Quantum free energy of a two-particle Fermi–Pasta–Ulam chain at T = 1

With ħ and Boltzmann's constant 1, H = (p_x² + p_y²)/2 + V on the whole plane, and V = x² − xy + y² + 2x⁴ + 2y⁴ + 2(x − y)⁴. Bound F = −T ln Z, where Z = tr e^(−H/T).

Bounds are rounded outwards (lower ones down, upper ones up), and the gaps between them come from the printed numbers, unless stated otherwise.

Expanded, V = 4x⁴ − 8x³y + 12x²y² − 8xy³ + 4y⁴ + x² − xy + y².

Take a Gaussian state centred at 0 with covariances [3/16, 1/16; 1/16, 3/16] in position and [16/9, −1/3; −1/3, 16/9] in momentum. By Wick, ⟨x⁴⟩ = 27/256, ⟨x³y⟩ = 9/256, ⟨x²y²⟩ = 11/256, ⟨xy³⟩ = 9/256, ⟨y⁴⟩ = 27/256, ⟨x²⟩ = 3/16, ⟨xy⟩ = 1/16 and ⟨y²⟩ = 3/16, so ⟨H⟩ = 16/9 + 27/64 − 9/32 + 33/64 − 9/32 + 27/64 + 3/16 − 1/16 + 3/16 = 1663/576. The covariances' product has eigenvalues (n + ½)² = 19/72, 13/36, and those Bose occupations give the entropy S = Σ[(n + 1)ln(n + 1) − n ln n] ≈ 0.4099. Any state has ⟨H⟩ − TS ≥ F (Gibbs–Bogoliubov), so F ≤ 2.4773.

Oscillator states |n,m⟩ of frequencies 7/2 and 7/2 have ⟨H⟩ = (24/49)n² + (48/49)nm + (24/49)m² + (591/196)n + (591/196)m + 543/196, whose lowest values are 2.770, 6.276, 6.276, 10.760, 10.760, 10.760. By Peierls's inequality their Boltzmann factors sum to at most Z, so all those with n, m ≤ 17 together give F ≤ 2.7111.

From below, V = (23/7)x² − (23/7)xy + (23/7)y² − 24/49 + P with P = 2(x² − 2/7)² + 2(y² − 2/7)² + 2(x² − 2xy + y² − 2/7)² ≥ 0. Dropping P lowers every level, and leaves a harmonic well with floor −24/49, Hessian [46/7, −23/7; −23/7, 46/7] and ω² = 23/7, 69/7. The floor plus Σ T ln(2 sinh(ω/2T)), about −0.4898 + 0.7281 + 1.5255, gives F ≥ 1.7638.

Golden–Thompson, tr e^(A+B) ≤ tr e^A e^B, puts F above its classical value: Z ≤ (T/2π) ∫e^(−V/T). The first factor is 0.15915, and interval arithmetic puts the integral at most 1.2384, so F ≥ 1.6240.

Jensen's inequality for paths about their centroid (Feynman–Hibbs) smears V with variance 1/(12T) = 1/12 into 4x⁴ − 8x³y + 12x²y² − 8xy³ + 4y⁴ + 4x² − 5xy + 4y² + 5/12. The same formula then bounds Z from below, with an integral of at least 0.48098, so F ≤ 2.5699.

Another split, picked for its gap in a larger basis, is V = 13x² − 13xy + 13y² − 27/2 + P with P = 2(x² − 3/2)² + 2(y² − 3/2)² + 2(x² − 2xy + y² − 3/2)². Now keep P, and let Π project on the harmonic well's states of few quanta. The levels of ΠHΠ bound F from above. Replacing P by the smaller PΠ(ΠPΠ)⁻¹ΠP (Bazley–Fox) bounds it from below, and changes only finitely many harmonic levels, so the rest sum exactly. Gaps are relative to the estimated mean energy above V's minimum, Δ ≈ 2.88.
quanta | states | F ≥ | F ≤ | gap/Δ | time
1 | 3 | −1.613 | 2.841 | 155% | <0.01 s
2 | 6 | 1.344 | 2.490 | 40% | <0.01 s
4 | 15 | 2.4323 | 2.4383 | 0.21% | <0.01 s
6 | 28 | 2.43598 | 2.43642 | 0.015% | 0.01 s
8 | 45 | 2.436114 | 2.436139 | 0.00087% | 0.01 s
12 | 91 | 2.4361209 | 2.4361213 | 1.4×10⁻⁵% | 0.04 s
With 15 states the first levels lie in [2.564, 2.566], [4.75, 4.77], [6.69, 6.71], [7.35, 7.37], [8.41, 9.31], [9.28, 10.85]. With the first split, 45 states would leave an unrounded gap of 0.053% of Δ. That split's harmonic bound beats the first row's lower bound.

These are the bounds on F over a range of temperatures, with each simple method's parameters chosen anew.
T | harmonic: F ≥ | classical: F ≥ | 91 states | Gaussian: F ≤ | Peierls: F ≤ | Hibbs: F ≤
2 | 0.578 | 1.024 | [1.580, 1.581] | 1.667 | 2.071 | 1.612
1 | 1.763 | 1.624 | [2.436, 2.437] | 2.478 | 2.712 | 2.570
1/2 | 1.984 | 1.380 | [2.558, 2.559] | 2.588 | 2.770 | 3.258
1/4 | 2.003 | 0.981 | [2.564, 2.565] | 2.593 | 2.771 | 6.109